A moment hierarchy for spins 1 on a 15-site fragment of the simple cubic lattice

All 15 sites have spin s = 1. H = Σ J Sᵢ·Sⱼ over 18 bonds:
J = 1 on 1–3, 2–3, 2–5, 3–4, 3–6, 4–7, 5–6, 6–7, 6–8, 8–10, 9–10, 9–12, 10–11, 10–13, 11–14, 12–13, 13–14, 13–15
It has 1.4×10⁷ states and 8 site symmetries. Enclose its ground-state energy E₀.

Bounds are rounded outwards (lower ones down, upper ones up). Gaps and percentages come from the printed bounds.

Luttinger–Tisza. As a matrix, J + diag(μ) ⪰ 0 for μ = 1 on {1,15}, 2 on {2,4,5,7,8,9,11,12,14} and 4 on {3,6,10,13}. Then H + ½Σ μSᵢ² is a sum of squares, and E₀ ≥ −½Σ μ s(s+1) = −½(2×1×2 + 9×2×2 + 4×4×2) ≥ −36.000. With s² instead, unentangled states have ⟨H⟩ ≥ −18.000.

Or split H into solvable pieces and their symmetry images, and add up the minima. S(A) sums the spins on the sites A:
  S₃·S(1,2,4,6) ≥ −1×(4 + 1) = −5; likewise S₁₃·S(10,12,14,15)
  S₅·S(2,6) ≥ −1×(2 + 1) = −3; likewise S₇·S(4,6), S₉·S(10,12) and S₁₁·S(10,14)
  S₈·S(6,10) ≥ −1×(2 + 1) = −3
So E₀ ≥ −2×5 − 4×3 − 3 = −25. Luttinger–Tisza's optimum would make S₃·S(1,2,4,6) ≈ −8.0, below its minimum.

From above, couple spins of sizes a and b to c (a ⊗ b → c), step by step. In a coupled state Sᵢ acts as gᵢS(A) (projection theorem), with g = 1 at first. Joining A to B adds the energy K times the product S(A)·S(B), where K = Σ J gᵢgⱼ over the bonds between them:
  Align S(1,4,6) to 3: g = 1/3.
  Align S(3,5) to 2: g = 1/2.
  Align S(9,13) to 2: g = 1/2.
  Align S(10,14,15) to 3: g = 1/3.
  S(10,14,15) with S₁₁, 3 ⊗ 1 → 2: product (6 − 12 − 2)/2 = −4, K = 2×1×(1/3) = 2/3, energy −8/3; g scales by (12 − 4)/6 = 4/3 and −1/3.
  S(10,11,14,15) with S₁₂, 2 ⊗ 1 → 3: product (12 − 6 − 2)/2 = 2, K = 0, energy 0; g scales by (6 + 2)/12 = 2/3 and 1/3.
  S(1,4,6) with S₇, 3 ⊗ 1 → 2: product (6 − 12 − 2)/2 = −4, K = 2×1×(1/3) = 2/3, energy −8/3; g scales by (12 − 4)/6 = 4/3 and −1/3.
  S(1,4,6,7) with S₂, 2 ⊗ 1 → 3: product (12 − 6 − 2)/2 = 2, K = 0, energy 0; g scales by (6 + 2)/12 = 2/3 and 1/3.
  S(1,2,4,6,7) with S(3,5), 3 ⊗ 2 → 1: product (2 − 12 − 6)/2 = −8, K = 4×1×(8/27)×(1/2) + 2×1×(1/3)×(1/2) = 25/27, energy −200/27; g scales by (12 − 8)/2 = 2 and −1.
  S(9,13) with S(10,11,12,14,15), 2 ⊗ 3 → 1: product (2 − 6 − 12)/2 = −8, K = 4×1×(8/27)×(1/2) + 2×1×(1/3)×(1/2) = 25/27, energy −200/27; g scales by (6 − 8)/2 = −1 and 2.
  S(1…7) with S(9…15), 1 ⊗ 1 → 2: product (6 − 2 − 2)/2 = 1, K = 0, energy 0; g scales by 1/2 and 1/2.
  S(1…7,9…15) with S₈, 2 ⊗ 1 → 1: product (2 − 6 − 2)/2 = −3, K = 2×1×(8/27) = 16/27, energy −16/9.
So E₀ ≤ −2×8/3 − 2×200/27 − 16/9 = −592/27, with S = 1.

Matrix-product states of spin 1 keeping 10, 30 and 100 multiplets (2 s) certify E₀ ≤ −23.092, −23.109 and −23.109. From below, minimize ⟨H⟩ over moments that obey ⟨O†O⟩ ≥ 0 for O in a growing span of operators, and two commutator conditions that any ground state meets. Quadratics are Sᵢ·Sⱼ, Sᵢ×Sⱼ and the symmetric traceless tensors SᵢᵃSⱼᵇ (also with i = j). Gaps are relative to the best trial energy, −23.109:
  the identity and the 15 spins, which is Luttinger–Tisza with the best μ (33 moments, <0.1 s): E₀ ≥ −36.000, gap 56%
  + quadratics on the 18 bonds (227 moments, <0.1 s): E₀ ≥ −23.868, gap 3.3%
  + quadratics on 43 pairs within distance 2 (633 moments, 0.3 s): E₀ ≥ −23.350, gap 1.0%
  + quadratics on all 105 pairs (1217 moments, 2 s): E₀ ≥ −23.279, gap 0.74%
  + ⟨[H, Sᵢ·Sⱼ×Sₖ]⟩ = 0 (1217 moments, 1 s): E₀ ≥ −23.262, gap 0.66%
  + ⟨[O†, [H, O]]⟩ ≥ 0 (1217 moments, 6 s): E₀ ≥ −23.230, gap 0.52%
  + Sᵢ(Sⱼ·Sₖ) and Sᵢ·Sⱼ×Sₖ on connected sites (2790 moments, 17 s): E₀ ≥ −23.142, gap 0.14%
So −1.5428 ≤ E₀/15 ≤ −1.5406. Entanglement gains at least −18 + 23.109 = 5.109, and the enclosure's width, 0.033, is 0.65% of that.

The quadratics gain 12.721 in reaching −23.279. That bound falls to −24.116 (7% of the gain lost) without Sᵢ·Sⱼ, falls to −27.727 (35% of the gain lost) without Sᵢ×Sⱼ and barely changes without the tensors.

Uncertified mean ⟨Sᵢ·Sⱼ⟩ in the last relaxation (trial state in brackets), for 32 of the 105 pairs:
  distance 1: −1.351 (−1.347) on 2 pairs like 1–3, −1.182 (−1.183) on 4 pairs like 2–3, −1.573 (−1.568) on 4 pairs like 2–5, −1.085 (−1.089) on 2 pairs like 3–6, −1.202 (−1.203) on 4 pairs like 5–6, −1.221 (−1.210) on 2 pairs like 6–8
  distance 2: 0.892 (0.895) on 4 pairs like 1–2
  distance 3: −0.958 (−0.961) on 4 pairs like 1–5
  distance 4: 0.645 (0.655) on 2 pairs like 1–10
  distance 5: −0.593 (−0.611) on 4 pairs like 1–9
The pieces' gap of 8.2% arises as the trial state's unrounded correlations give S₃·S(1,2,4,6) ≈ −4.80 against −5, S₅·S(2,6) ≈ −2.77 against −3 and S₈·S(6,10) ≈ −2.42 against −3.

With ⟨H⟩ at most the trial energy, quadratics and commutators certify that in any ground state ⟨Sᵢ·Sⱼ⟩, averaged over the 2 pairs like 3–6, is in [−1.156, −0.98], out of [−2, 1]. Likewise 0.5 ≤ S(S+1) ≤ 3.6, so the total spin is 1. As no loop is frustrated, Lieb–Mattis agrees.